Classical Heisenberg spins on the Lieb lattice, with J₁ and J₂

The infinite Lieb lattice consists of the integer points (x, y) with no odd coordinate (type A) or one (type B), with metric R² = x² + y². Each site has a classical unit vector S in three dimensions, and H = Σ J Sᵢ·Sⱼ, counting each pair once, with couplings labelled by symmetry class.

class | R² | example | pairs per site
1 | 1 | (0,0) to (1,0), A–B | 4/3
2 | 2 | (1,0) to (0,1), B–B | 4/3

Bound the ground-state energy per site, E₀, for (J₁, J₂) = (2, 1), (3, 1), (−2, 1) and (−3, 1).

Upper bounds given as decimals are rounded up. Gaps come from the printed bounds.

The Luttinger–Tisza method relaxes |S| = 1 on every site to ⟨|S|²⟩ = 1 on average. The energy is then a quadratic form in Fourier modes, so E₀ ≥ min λ(k), where λ is the lowest eigenvalue of Λ = ½ Σ J e^(ik·r), summed over the separations r from one sublattice to another. Here k·r = ux + vy, and the sublattices are those of (0,0), (0,1) and (1,0). The nonzero upper entries are
Λ₁₂ = J₁ cos v
Λ₁₃ = J₁ cos u
Λ₂₃ = 2J₂ cos u cos v

Symmetric points of the zone, with some exact eigenvalues, are:
k₁ = (0°, 0°): −2J₂, and two more
k₂ = (90°, 0°): −J₁, 0, J₁
k₃ = (90°, 90°): 0 (×3)

For (2, 1), in terms of each class's mean C = ⟨Sᵢ·Sⱼ⟩, the energy per site is E = (8/3)C₁ + (4/3)C₂ ≥ −4. A squared sum of the spins a, b, c, … of a cluster is never negative, and averaging it over the cluster's symmetry images constrains these means. Brackets give the classes of its pairs.
On the right triangle a (0,0), b (1,0), c (0,1) [ab, ac in class 1; bc in 2], L₁ = ⟨|a + b + c|²⟩ = 3 + 4C₁ + 2C₂ ≥ 0. So E + 2 = (2/3)L₁ ≥ 0.
In floating point, λ = −2, −2, 0 at the symmetric points. The least found is −2, at k₁ and k₂.
Coplanar spins at azimuth k·r + φ on the site at r (one φ for each sublattice), with k = (0°, 0°), φ = (0°, −120°, 120°), all at polar angle 90° (as whenever none is given), have C = (−1/2, −1/2) and E = −2. So E₀ = −2. Relative to the size of the upper bound, the gaps were 100% (bonds) and 0 (squares).

For (3, 1), E = 4C₁ + (4/3)C₂ ≥ −16/3.
On the sites of L₁, L₂ = ⟨|3a + 2b + 2c|²⟩ = 17 + 24C₁ + 8C₂ ≥ 0. So E + 17/6 = (1/6)L₂ ≥ 0.
Here λ = −3.3589, −3, 0 at the symmetric points. The least found is −3.3589, at k₁. That is weaker than the bound so far. The eigenvector at (0°, 0°) would need |S|² = (1.84, 0.58, 0.58) on the sublattices.
Lyons and Kaplan fix ⟨|S|²⟩ on each type of site, so a shift of Λ’s diagonal that sums to zero costs unit spins nothing. Adding 5/3 on A and −5/6 on B lifts the least λ to −17/6, at k₁ and k₂.
Coplanar spins with k = (0°, 0°), φ = (0°, −138.6°, 138.6°) have C = (−0.7501, 0.1253) and E ≤ −2.8333. So −17/6 ≤ E₀ ≤ −2.8333. The gaps were 88% (bonds) and 0.0012% (squares, at the level of rounding).

For (−2, 1), E = −(8/3)C₁ + (4/3)C₂ ≥ −4.
On the sites of L₁, L₃ = ⟨|b + c − a|²⟩ = 3 − 4C₁ + 2C₂ ≥ 0. So E + 2 = (2/3)L₃ ≥ 0.
Here λ = −2, −2, 0 at the symmetric points. The least found is −2, at k₁ and k₂.
Coplanar spins with k = (0°, 0°), φ = (0°, 60°, −60°) have C = (1/2, −1/2) and E = −2. So E₀ = −2. The gaps were 100% (bonds) and 0 (squares).

For (−3, 1), E = −4C₁ + (4/3)C₂ ≥ −16/3.
On the sites of L₁, L₄ = ⟨|2b + 2c − 3a|²⟩ = 17 − 24C₁ + 8C₂ ≥ 0. So E + 17/6 = (1/6)L₄ ≥ 0.
Here λ = −3.3589, −3, 0 at the symmetric points. The least found is −3.3589, at k₁. That is weaker than the bound so far. The eigenvector at (0°, 0°) would need |S|² = (1.84, 0.58, 0.58) on the sublattices.
Adding 5/3 on A and −5/6 on B lifts the least λ to −17/6, at k₁ and k₂.
Coplanar spins with k = (0°, 0°), φ = (0°, −41.4°, 41.4°) have C = (0.7501, 0.1253) and E ≤ −2.8333. So −17/6 ≤ E₀ ≤ −2.8333. The gaps were 88% (bonds) and 0.0012% (squares, at the level of rounding).